Sums of squares for the gap of a qutrit chain with a matrix-product ground state

On an infinite chain with the states |0⟩, |1⟩, |2⟩, Ω has amplitudes ⋯A(s₁)A(s₂)⋯, where
A(0) = [[2,−1], [2,−2]]
A(1) = [[1,−1], [2,0]]
A(2) = [[2,1], [−1,2]]
In H = Σhᵢ, each h projects 2 adjacent sites on the kernel of their density matrix in Ω. Bound the bulk gap Δ.

All bounds are rounded outwards (lower ones down, upper ones up). The percentage width comes from the printed bounds, as does the percentage after “at least”, which is rounded down.

The entries of A(s₁)A(s₂) give the 2-site states that occur in Ω:
(1,1): 2|00⟩ + 5|02⟩ − |11⟩ + 3|12⟩ + 6|20⟩ + 4|21⟩ + 3|22⟩
(1,2): −2|01⟩ + |10⟩ − |11⟩ − |12⟩ − 4|20⟩ − 2|21⟩ + 4|22⟩
(2,1): −2|01⟩ + 6|02⟩ + 4|10⟩ + 2|11⟩ + 4|12⟩ + 2|20⟩ + 3|21⟩ − 4|22⟩
(2,2): 2|00⟩ − 2|01⟩ − 2|02⟩ − 2|10⟩ − 2|11⟩ + 2|12⟩ − 3|20⟩ + |21⟩ + 3|22⟩
They span 4 of 9 dimensions. Products of length 2 span all 2×2 matrices and 3 sites have exactly 4 zero-energy states. So on any longer stretch those differ only by their end indices, and Ω is the infinite chain's only one. The range of h is the orthogonal complement, spanned by these vectors:
|00⟩ − |01⟩ − |02⟩ + 2|10⟩ − 3|11⟩ − |12⟩ + |20⟩ − |22⟩
|00⟩ + 2|01⟩ + 2|02⟩ − |10⟩ − 2|11⟩ + |12⟩ − |20⟩ − 2|21⟩ − |22⟩
2|00⟩ + |02⟩ − |11⟩ − 3|12⟩ − |20⟩ + 2|21⟩ − |22⟩
2|00⟩ + |01⟩ − 3|02⟩ + 4|10⟩ + |11⟩ + |12⟩ + |20⟩ + |22⟩
4|00⟩ − 3|01⟩ + |02⟩ − 2|10⟩ + 2|11⟩ − 2|12⟩ + |20⟩ − 2|21⟩ − |22⟩

The transfer map E(X) = ΣA(s)XA(s)ᵀ is [[9,−1,−1,3], [4,0,−5,4], [4,−5,0,4], [9,−6,−6,8]] on X₁₁,X₁₂,X₂₁,X₂₂. From (x − 5)(x − 11)(x² − x + 5) = 0 its top eigenvalue is λ = 11, with left eigenvector L = [[96,−21], [−21,40]] and right R = [[2,1], [1,2]]. The next in modulus is 5, so the correlation length is 1.27.

One site has density matrix [[644,238,357], [238,428,−51], [357,−51,1458]]/2530. A single mode Σₓe^(ikx)(Oₓ − ⟨O⟩)Ω is orthogonal to Ω, so Δ is at most its energy f/S, where f and S are the Fourier sums over all x of ⟨O₀†HOₓ⟩ and of the connected Cₓ = ⟨O₀†Oₓ⟩. Cₓ and S come from unrounded values:
O | ⟨O⟩ | C₀, C₁, C₂ | f | k | S | Δ ≤
|0⟩⟨0| | 14/55 | 574/3025, −96/3025, 0.00373 | 0.215 − 0.0513 cos k | π | 0.257 | 1.04
|0⟩⟨1| | 0.0941 | 0.160, −0.0354, 0.00887 | 0.1775 − 0.05443 cos k | π | 0.2443 | 0.950
|0⟩⟨2| | 0.141 | 0.556, 0.0952, 0.0177 | 0.6776 + 0.1047 cos k | 0 | 0.7954 | 0.984
|1⟩⟨0| | 0.0941 | 0.246, −0.0354, 0.00887 | 0.339 − 0.0730 cos k | π | 0.330 | 1.25
|1⟩⟨1| | 0.169 | 0.141, 0.00358, 0.000337 | 0.215 − 0.0358 cos k | 0 | 0.148 | 1.22
|1⟩⟨2| | −51/2530 | 0.576, 0.0861, 0.0484 | 0.744 + 0.0193 cos k | 0 | 0.914 | 0.836
|2⟩⟨0| | 0.141 | 0.235, 0.0952, 0.0177 | 0.1123 + 0.04358 cos k | 0 | 0.4736 | 0.330
|2⟩⟨1| | −51/2530 | 0.169, 0.0861, 0.0484 | 0.0890 + 0.0204 cos k | 0 | 0.507 | 0.216
|2⟩⟨2| | 0.576 | 0.244, −0.0289, −0.00476 | 0.2515 − 0.04449 cos k | 2π/3 | 0.2791 | 0.981
Optimizing a plane wave of one tensor B that replaces the A's on 1, 2, 3, 4, 5 sites (8, 24, 72, 216, 648 parameters, 3 s) gives Δ ≤ 0.121, 0.1043, 0.1034, 0.1033, 0.1032 at k = 0.

Lower bounds. Let εₘ be the least nonzero level of m consecutive terms with open ends. Terms more than 1 apart commute, so their products are ≥ 0, and ‖h‖ ≤ 1. Squaring the block and adding its translates, as Knabe did, then gives Δ ≥ (mεₘ − 1)/(m − 1), which no length below makes positive. More flexibly, a semidefinite program makes Σᵢⱼhᵢhⱼ/(m − |i − j|) − γΣhᵢ/m + Y⊗1 − 1⊗Y ≥ 0 on the block, where Y acts on the excited states of m − 1 terms, within each class of strings that they connect. Over all translates Y cancels and only distant products are missing, so H² ≥ γH and Δ ≥ γ.
m | largest matrix | εₘ ≥ | unknowns in Y | γ | seconds
2 | 27 | 0.1509 | 15 | fails (≈ −0.36) | 0.01
3 | 81 | 0.1314 | 276 | 0.0867 | 0.1
4 | 243 | 0.1245 | 3003 | 0.1013 | 8

What mattered at m = 3. Each version of that inequality is limited by a worst block state (uncertified), whose products at distance 0, 1, … add up to about the best γ, in units of its energy. With Y = 0 it has 26, 54, 20% of its energy on successive terms, whereas Y forces equal shares.
version | products by distance | γ
Y = 0 | 1.000, −1.320, 0.078 | none
no products beyond distance 1 | 1.000, −1.264 | none
full | 1.0000, −1.0261, 0.1128 | 0.0867

So 0.1013 ≤ Δ ≤ 0.1032, a width of 1.8% of the upper bound. The level ε₄ exceeds Δ by at least 20%. A ring of 9 sites has gap 0.103 (uncertified).